Sobolev-type inequalities for a three-term power-law potential in three dimensions

(a) A particle in three dimensions has H = −∇² + V with V = 4r² + 4r − 1/r (ħ²/2m = 1). E₀ is its lowest energy with angular momentum ℓ = 3. Bound E₀ from below by integrals over the classically allowed region.
(b) As in (a), with V = 4r² + 4r − 10/r.

Bounds are rounded outwards (lower ones down, upper ones up), and integrals are rounded up. Gaps and percentages come from the rounded numbers as printed.

(a) Writing ψ = r³Yf(r), with Y a spherical harmonic, makes f a radial function in 9 dimensions, with ∇²f = f″ + 8f′/r and weight r⁸.

On the line, a well −v binds with energy at most κ², where κ^(2p − 1) = Cₚ∫vᵖ, C₁ = 1/2, C₂ = 3/16 and C₃ = 5/36 (Keller's sharp form of Sobolev's inequality). In the variable ln r, H ≥ μ says that the well r²(μ − V) binds with κ ≤ 7/2. V increases, so for μ = V(R) it is enough that Cₚ∫r^(2p − 1)(μ − V)ᵖ dr over (0, R) is at most (7/2)^(2p − 1).

With r = Rs, μ − V = a(1 − s²) + b(1 − s) + k(1/s − 1), where a = 4R², b = 4R and k = 1/R. Let Iₚ = ∫r^(2p − 1)(μ − V)ᵖ over (0, R).

I₁ = R²(a/4 + b/6 + k/2) = R⁴ + 2R³/3 + R/2. At R = 1.4, with each term rounded up, that is at most 3.842 + 1.83 + 0.7 = 6.372, within the allowed 7, so E₀ ≥ 4·1.4² + 4·1.4 − 1/1.4 = 2227/175 > 12.725.

I₂ = R⁴(a²/24 + 11ab/210 + ak/10 + b²/60 + bk/15 + k²/12) = 2R⁸/3 + 88R⁷/105 + 4R⁶/15 + 2R⁵/5 + 4R⁴/15 + R²/12. At R = 1.91, with each term rounded up, that is at most 118.1 + 77.8 + 13 + 10.2 + 3.6 + 0.4 = 223.1, within the allowed 686/3, so E₀ ≥ 4·1.91² + 4·1.91 − 1/1.91 > 21.708.

I₃ = R⁶(a³/120 + 71a²b/4620 + 11a²k/420 + ab²/105 + abk/30 + 9ak²/280 + b³/504 + 3b²k/280 + 3bk²/140 + k³/60) = 8R¹²/15 + 1136R¹¹/1155 + 64R¹⁰/105 + 172R⁹/315 + 8R⁸/15 + 6R⁷/35 + 9R⁶/70 + 3R⁵/35 + R³/60. At R = 1.94, with each term rounded up, that is at most 1516 + 1441 + 461 + 213 + 108 + 18 + 7 + 3 + 1 = 3768, within the allowed 151263/40, so E₀ ≥ 4·1.94² + 4·1.94 − 1/1.94 > 22.298.

Upper bound. The mean energy of any trial state is at least E₀. The state f = e^(−a²r²/2) has ⟨rⁿ⁺²⟩/⟨rⁿ⟩ = (n + 9)/(2a²) and ⟨r⟩ = 128/(35√π·a), and kinetic energy 9a²/2. So ⟨H⟩ = 9a²/2 + 18/a² + 512/(35√π·a) − 32a/(35√π), which has a minimum near a = 1.54, and a = 31/20 gives E₀ ≤ 8649/800 + 7200/961 + 2048/(217√π) − 248/(175√π) < 22.829.

So 22.298 ≤ E₀ ≤ 22.829, a gap of 5.0% of the kinetic energy (10.7). Numerically (uncertified) E₀ ≈ 22.8221. On the same scale the lower bounds 12.725, 21.708 and 22.298 miss it by 94%, 10% and 4.9%, and the upper by 0.064%.

(b) With r = Rs, μ − V = a(1 − s²) + b(1 − s) + k(1/s − 1), where a = 4R², b = 4R and k = 10/R.

I₁ = R²(a/4 + b/6 + k/2) = R⁴ + 2R³/3 + 5R. At R = 1, with each term rounded up, that is at most 1 + 0.667 + 5 = 6.667, within the allowed 7, so E₀ ≥ 4 + 4 − 10 = −2.

I₂ = R⁴(a²/24 + 11ab/210 + ak/10 + b²/60 + bk/15 + k²/12) = 2R⁸/3 + 88R⁷/105 + 4R⁶/15 + 4R⁵ + 8R⁴/3 + 25R²/3. At R = 1.75, with each term rounded up, that is at most 58.7 + 42.2 + 7.7 + 65.7 + 25.1 + 25.6 = 225, within the allowed 686/3, so E₀ ≥ 4·1.75² + 4·1.75 − 10/1.75 = 379/28 > 13.535.

I₃ = R⁶(a³/120 + 71a²b/4620 + 11a²k/420 + ab²/105 + abk/30 + 9ak²/280 + b³/504 + 3b²k/280 + 3bk²/140 + k³/60) = 8R¹²/15 + 1136R¹¹/1155 + 64R¹⁰/105 + 272R⁹/63 + 16R⁸/3 + 12R⁷/7 + 90R⁶/7 + 60R⁵/7 + 50R³/3. At R = 1.8, with each term rounded up, that is at most 617 + 633 + 218 + 857 + 588 + 105 + 438 + 162 + 98 = 3716, within the allowed 151263/40, so E₀ ≥ 4·1.8² + 4·1.8 − 10/1.8 = 3286/225 > 14.604.

Upper bound. The state f = e^(−a²r²/2) has ⟨rⁿ⁺²⟩/⟨rⁿ⟩ = (n + 9)/(2a²) and ⟨r⟩ = 128/(35√π·a), and kinetic energy 9a²/2. So ⟨H⟩ = 9a²/2 + 18/a² + 512/(35√π·a) − 64a/(7√π), which has a minimum near a = 1.70, and a = 5/3 gives E₀ ≤ 25/2 + 162/25 + 1536/(175√π) − 320/(21√π) < 15.335.

A more flexible state does better. Take f = (1 − r/3)φ with φ = r^(7/4) e^(−9r/2), so that f′/φ = 3r/2 − 65/12 + 7/(4r). Averaging over the normalized φ², ⟨rⁿ⁺¹⟩/⟨rⁿ⟩ = (2n + 25)/18, so ⟨1/r²⟩ = 108/161, ⟨1/r⟩ = 18/23, ⟨r⟩ = 25/18, ⟨r²⟩ = 25/12, ⟨r³⟩ = 725/216 and ⟨r⁴⟩ = 22475/3888. Then
  norm = ⟨r²/9 − 2r/3 + 1⟩ = 25/108 − 25/27 + 1 = 11/36
  kinetic = ⟨9r²/4 − 65r/4 + 4981/144 − 455/(24r) + 49/(16r²)⟩ = 75/16 − 1625/72 + 4981/144 − 1365/92 + 189/92 = 2167/552
  potential = ⟨4r⁴/9 − 20r³/9 + 4r²/3 + 26r/9 + 20/3 − 10/r⟩ = 22475/8748 − 3625/486 + 25/9 + 325/81 + 20/3 − 180/23 = 149095/201204
and E₀ ≤ (2167/552 + 149095/201204)/(11/36) < 15.273.

So 14.604 ≤ E₀ ≤ 15.273, a gap of 5.1% of the kinetic energy (13.1). Numerically (uncertified) E₀ ≈ 15.2398. On the same scale the lower bounds −2.000, 13.535 and 14.604 miss it by 132%, 13% and 4.9%, and the upper bounds 15.335 and 15.273 by 0.73% and 0.25%.